Building the Kantorovich potential of five electrons on 12 sites of a square lattice

A finite lattice model has five electrons, at most one per site. The sites are A (1,0), B (2,0), C (0,1), D (1,1), E (2,1), F (3,1), G (0,2), H (1,2), J (2,2), K (3,2), L (1,3), M (2,3):

    A B
  C D E F
  G H J K
    L M

The Coulomb pair energy 60/r is rounded to w = 60, 42, 30, 27, 21, 20, 19 at squared distances r² = 1, 2, 4, 5, 8, 9, 10. The mean occupations are ρ = A 0.3, B 0.25, C 0.65, D 0.4, E 0.3, F 0.25, G 0.95, H 0.65, J 0.3, K 0.25, L 0.4, M 0.3. A plan is a mixture of configurations (lists of occupied sites) with these means, and V is the least mean repulsion of any plan. No quantum state with these occupations has less.

The pair energies are
   B  C  D  E  F  G  H  J  K  L  M
A 60 42 60 42 27 27 30 27 21 20 19
B    27 42 60 42 21 27 30 27 19 20
C       60 30 20 60 42 27 19 27 21
D          60 30 42 60 42 27 30 27
E             60 27 42 60 42 27 30
F                19 27 42 60 21 27
G                   60 30 20 42 27
H                      60 30 60 42
J                         60 42 60
K                            27 42
L                               60

Given any potential u on the sites, call a configuration's repulsion minus its sum of u its net energy. If c is the lowest of the 792 net energies, averaging gives V ≥ c + Σ u_i ρ_i. Start from the Hartree potential Σ_{j≠i} w_ij ρ_j, rounded: u = A 158, B 148, C 172, D 211, E 187, F 141, G 160, H 206, J 196, K 144, L 170, M 156. The lowest is BCDJL, with c = 346 − 148 − 172 − 211 − 196 − 170 = −551, so V ≥ −551 + 867.45 = 316.45.

If every lowest configuration has at most k electrons in a set S, but ρ(S) > k, raising u on S by δ gains δ(ρ(S) − k), until a fuller configuration ties. Each step scans many sets for an S with a large gain. It lists the configurations that are lowest, then one that ties with them soonest and its present net energy.
1. S = CG has ρ = 1.6 but gets 1 from BCDJL. BCGJL has 2 there, at 325 − 148 − 172 − 160 − 196 − 170 = −521, so δ = 30. Now u = (158, 148, 202, 211, 187, 141, 190, 206, 196, 144, 170, 156), c = −581, V ≥ 334.45.
2. S = GH has ρ = 1.6 but gets at most 1 from BCDJL, BCGJL. CEGHM has 2 there, at 381 − 202 − 187 − 190 − 206 − 156 = −560, so δ = 21. Now u = (158, 148, 202, 211, 187, 141, 211, 227, 196, 144, 170, 156), c = −602, V ≥ 347.05.
3. S = ADFHL has ρ = 2 but gets 1 from BCGJL, CEGHM. BDGJL has 2 there, at 340 − 148 − 211 − 211 − 196 − 170 = −596, so δ = 6. Now u = (164, 148, 202, 217, 187, 147, 211, 233, 196, 144, 176, 156), c = −608, V ≥ 353.05.
4. S = ACDK has ρ = 1.6 but gets 1 from BCGJL, BDGJL, CEGHM. ACFHL has 2 there, at 316 − 164 − 202 − 147 − 233 − 176 = −606, so δ = 2. Now u = (166, 148, 204, 219, 187, 147, 211, 233, 196, 146, 176, 156), c = −610, V ≥ 354.25.
5. S = CDFGK has ρ = 2.5 but gets 2 from ACFHL, BCGJL, BDGJL, CEGHM. ACGHK has 3 there, at 351 − 166 − 204 − 211 − 233 − 146 = −609, so δ = 1. Now u = (166, 148, 205, 220, 187, 148, 212, 233, 196, 147, 176, 156), c = −612, V ≥ 354.75.
6. S = DH has ρ = 1.05 but gets at most 1 from ACFHL, ACGHK, BCGHK, BCGJL, BDGJL, CEGHK, CEGHM, DFGJL. DFGHM has 2 there, at 361 − 220 − 148 − 212 − 233 − 156 = −608, so δ = 4. Now u = (166, 148, 205, 224, 187, 148, 212, 237, 196, 147, 176, 156), c = −616, V ≥ 354.95.
7. S = ABCDEFG has ρ = 3.1 but gets 3 from ACFHL, ACGHK, BCGHK, BDGJL, CEGHK, CEGHM, DFGHM, DFGJL. ACFGH has 4 there, at 354 − 166 − 205 − 148 − 212 − 237 = −614, so δ = 2. Now u = (168, 150, 207, 226, 189, 150, 214, 237, 196, 147, 176, 156), c = −622, V ≥ 355.15.

The lowest configurations can now be mixed into ρ, and such a plan attains the bound:
probability | configuration | repulsion | sum of u
0.25 | BDGJL | 42 + 21 + 30 + 19 + 42 + 42 + 30 + 30 + 42 + 42 = 340 | 962
0.25 | CEGHM | 30 + 60 + 42 + 21 + 27 + 42 + 30 + 60 + 27 + 42 = 381 | 1003
0.2 | ACGHK | 42 + 27 + 30 + 21 + 60 + 42 + 19 + 60 + 20 + 30 = 351 | 973
0.05 | ACFGH | 42 + 27 + 27 + 30 + 20 + 60 + 42 + 19 + 27 + 60 = 354 | 976
0.05 | ACFHL | 42 + 27 + 30 + 20 + 20 + 42 + 27 + 27 + 21 + 60 = 316 | 938
0.05 | CDFGL | 60 + 20 + 60 + 27 + 30 + 42 + 30 + 19 + 21 + 42 = 351 | 973
0.05 | CEGHK | 30 + 60 + 42 + 19 + 27 + 42 + 42 + 60 + 20 + 30 = 372 | 994
0.05 | DFGHM | 30 + 42 + 60 + 27 + 19 + 27 + 27 + 60 + 27 + 42 = 361 | 983
0.05 | DFGJL | 30 + 42 + 42 + 30 + 19 + 42 + 21 + 30 + 42 + 42 = 340 | 962
Hence V = 0.25·340 + 0.25·381 + 0.2·351 + 0.05·354 + 0.05·316 + 0.05·351 + 0.05·372 + 0.05·361 + 0.05·340 = 355.15, which is 78.29 below the mean field, Σ_{i<j} w_ij ρ_i ρ_j ≈ 433.44. Relative to that 78.29, the gap was 49% initially, 10% after step 2, 1.1% after step 4 and 0.26% after step 6.

A state with this density exceeds V by its mean net energy above c. The next configurations are ACFHM (1 above), CDFGJ (1 above), AFGHM (2 above), BCGHJ (2 above), CDFGM (2 above) and CDFHM (2 above). So any state with this density, quantum or classical, whose repulsion is at most 355.25 has at least 90% of its probability on the ten lowest ones.